Order of two Bloch levels at Γ in a centred rectangular lattice with plane group c2mm

A particle in the infinite continuum has H = −∇² + V, with

V = −0.4 C₁ − 0.2 C₂ − 0.1 C₃
C₁ = cos x cos y
C₂ = cos 2y
C₃ = cos 2x

The coordinates are the phases bᵢ·r of the conventional cell's reciprocal basis, so ∇² = ∂x² + 0.5∂y², with energies in units of ħ²b₁²/2m. Reciprocal vectors G = (h, j) have integer entries with h + j even, and |G|² = h² + 0.5j².

At Bloch vector k = (0, 0), sector A is even under (x, y) → (−x, y), and odd under (x, −y). Sector B is odd under (−x, y) and (−x, −y). Bound their lowest levels, E_A and E_B, and Δ = E_B − E_A.

Bounds are rounded outwards (lower ones down, upper ones up). Percentages, and bounds on Δ for this V, come from the printed numbers.

Term by term, V ≥ v = −(0.4×1 + 0.2×1 + 0.1×1) = −0.7.

Sector A has symmetrized waves of kinetic energy 1.5, 2, 5.5, …, of which six are needed.

function | kinetic energy t | mean square
f₁ = cos x sin y | 1.5 | 1/4
f₂ = sin 2y | 2 | 1/2
f₃ = cos x sin 3y | 5.5 | 1/4
f₄ = cos 2x sin 2y | 6 | 1/4
f₅ = sin 4y | 8 | 1/2
f₆ = cos 3x sin y | 9.5 | 1/4

C₁f₁ = (1/4) f₂ + (1/4) f₄
C₂f₁ = −(1/2) f₁ + (1/2) f₃
C₃f₁ = (1/2) f₁ + (1/2) f₆
Vf₁ = 0.05 f₁ − 0.1 f₂ − 0.1 f₃ − 0.1 f₄ − 0.05 f₆
C₁f₂ = (1/2) f₁ + (1/2) f₃
C₂f₂ = (1/2) f₅
C₃f₂ = f₄
Vf₂ = −0.2 f₁ − 0.2 f₃ − 0.1 f₄ − 0.1 f₅

So f₁ has energy θ = 1.5 + 0.05 = 1.55, and squared couplings (after normalization) w₂ = 0.1²×2 = 0.02, w₃ = 0.1² = 0.01, w₄ = 0.1² = 0.01 and w₆ = 0.05² = 0.0025. Orthogonal to f₁ and f₂, H ≥ t + v ≥ 5.5 − 0.7 = 4.8. So E = 1.499 is a lower bound if the Schur complement of H − E on f₁ and f₂ is nonnegative. Each other function lowers that by at most the product of its couplings over t + v − E, which leaves 1/4 × [[a, b], [b, c]], with
a = 0.051 − 0.01/3.301 − 0.01/3.801 − 0.0025/7.301 ≥ 0.0449
c = 1.002 − 0.04/3.301 − 0.01/3.801 − 0.02/5.801 ≥ 0.9838
|b| = |−0.2 − 0.02/3.301 − 0.01/3.801| ≤ 0.2087
As a > 0 and ac ≥ b², E_A ≥ 1.499. From above, f₁ + u f₂ has energy (1.55 − 0.4 u + 4 u²)/(1 + 2 u²), and u = 0.2 gives E_A ≤ 1.510.

Sector B starts at t = 1.5, 4, 5.5, …, of which six are needed.

function | t | mean square
g₁ = sin x cos y | 1.5 | 1/4
g₂ = sin 2x | 4 | 1/2
g₃ = sin x cos 3y | 5.5 | 1/4
g₄ = sin 2x cos 2y | 6 | 1/4
g₅ = sin 3x cos y | 9.5 | 1/4
g₆ = sin 4x | 16 | 1/2

C₁g₁ = (1/4) g₂ + (1/4) g₄
C₂g₁ = (1/2) g₁ + (1/2) g₃
C₃g₁ = −(1/2) g₁ + (1/2) g₅
Vg₁ = −0.05 g₁ − 0.1 g₂ − 0.1 g₃ − 0.1 g₄ − 0.05 g₅
C₁g₂ = (1/2) g₁ + (1/2) g₅
C₂g₂ = g₄
C₃g₂ = (1/2) g₆
Vg₂ = −0.2 g₁ − 0.2 g₄ − 0.2 g₅ − 0.05 g₆

Here θ = 1.5 − 0.05 = 1.45, and w₂ = 0.1²×2 = 0.02, w₃ = 0.1² = 0.01, w₄ = 0.1² = 0.01 and w₅ = 0.05² = 0.0025. Keeping g₁ and g₂, with E = 1.4357 below 5.5 − 0.7:
a = 0.0143 − 0.01/3.3643 − 0.01/3.8643 − 0.0025/7.3643 ≥ 0.0084
c = 5.1286 − 0.04/3.8643 − 0.04/7.3643 − 0.005/13.8643 ≥ 5.11245
|b| = |−0.2 − 0.02/3.8643 − 0.01/7.3643| ≤ 0.20654
As a > 0 and ac ≥ b², E_B ≥ 1.4357. From above, g₁ + u g₂ has energy (1.45 − 0.4 u + 8 u²)/(1 + 2 u²), and u = 0.039 gives E_B ≤ 1.4422.

So far −0.0743 ≤ Δ ≤ −0.0568, which already puts B lower. Now let P project on a sector's n functions of least kinetic energy, listed above or not. Ritz's upper bound ignores the rest. Schur's lower bound keeps the couplings to them, but lowers V to −0.7 among them. Aronszajn's lowers W = V + 0.7 ≥ 0 to WP(PWP)⁻¹PW, and also bounds the second level, which Temple's inequality needs.

sector | n | Ritz (upper) | Schur | Aronszajn | Temple | (upper − best lower)/splitting | time
A | 1 | 1.55 | 1.23 | 1.25 | 0.87 | 467% | 3 ms
A | 3 | 1.5046 | 1.5003 | 1.5003 | 1.4712 | 6.7% | 3 ms
A | 7 | 1.5009227 | 1.5009183 | 1.5009184 | 1.5008304 | 0.0067% | 3 ms
A | 16 | 1.50091861 | 1.50091860 | 1.50091860 | 1.50091860 | 1.6×10⁻⁵% | 3 ms
B | 1 | 1.450 | 1.433 | 1.433 | 1.427 | 26% | 3 ms
B | 3 | 1.4398 | 1.4361 | 1.4362 | 1.4336 | 5.6% | 3 ms
B | 8 | 1.4366345 | 1.4366330 | 1.4366330 | 1.4366268 | 0.0023% | 3 ms
B | 18 | 1.43663314 | 1.43663313 | 1.43663313 | 1.43663313 | 1.6×10⁻⁵% | 3 ms

Hence −0.06428548 ≤ Δ ≤ −0.06428546, and B is lower. Among all the levels at this k (uncertified), E_A is band 4 and E_B is band 3.

First-order perturbation theory gives Δ = −0.1. Second order gives 1.55 − 0.02/0.5 − 0.01/4 − 0.01/4.5 − 0.0025/8 ≈ 1.50497 for A, which is provably too high, by about 6.3% of |Δ|. For B it gives 1.45 − 0.02/2.5 − 0.01/4 − 0.01/4.5 − 0.0025/8 ≈ 1.43697, which is provably too high, by about 0.52% of |Δ|.

With λV in place of V, the two unrounded second-order sums predict Δ ≈ −0.1 λ + 0.032 λ².

λ | predicted | certified Δ
−1 | 0.132 | [0.124, 0.125]
0.25 | −0.0230 | [−0.0230, −0.0229]
0.5 | −0.0420 | [−0.0414, −0.0413]
1 | −0.0680 | [−0.0643, −0.0642]
2 | −0.0720 | [−0.0662, −0.0661]
4 | 0.112 | [0.00262, 0.00263]

By continuity the two levels cross between λ = 2 and 4.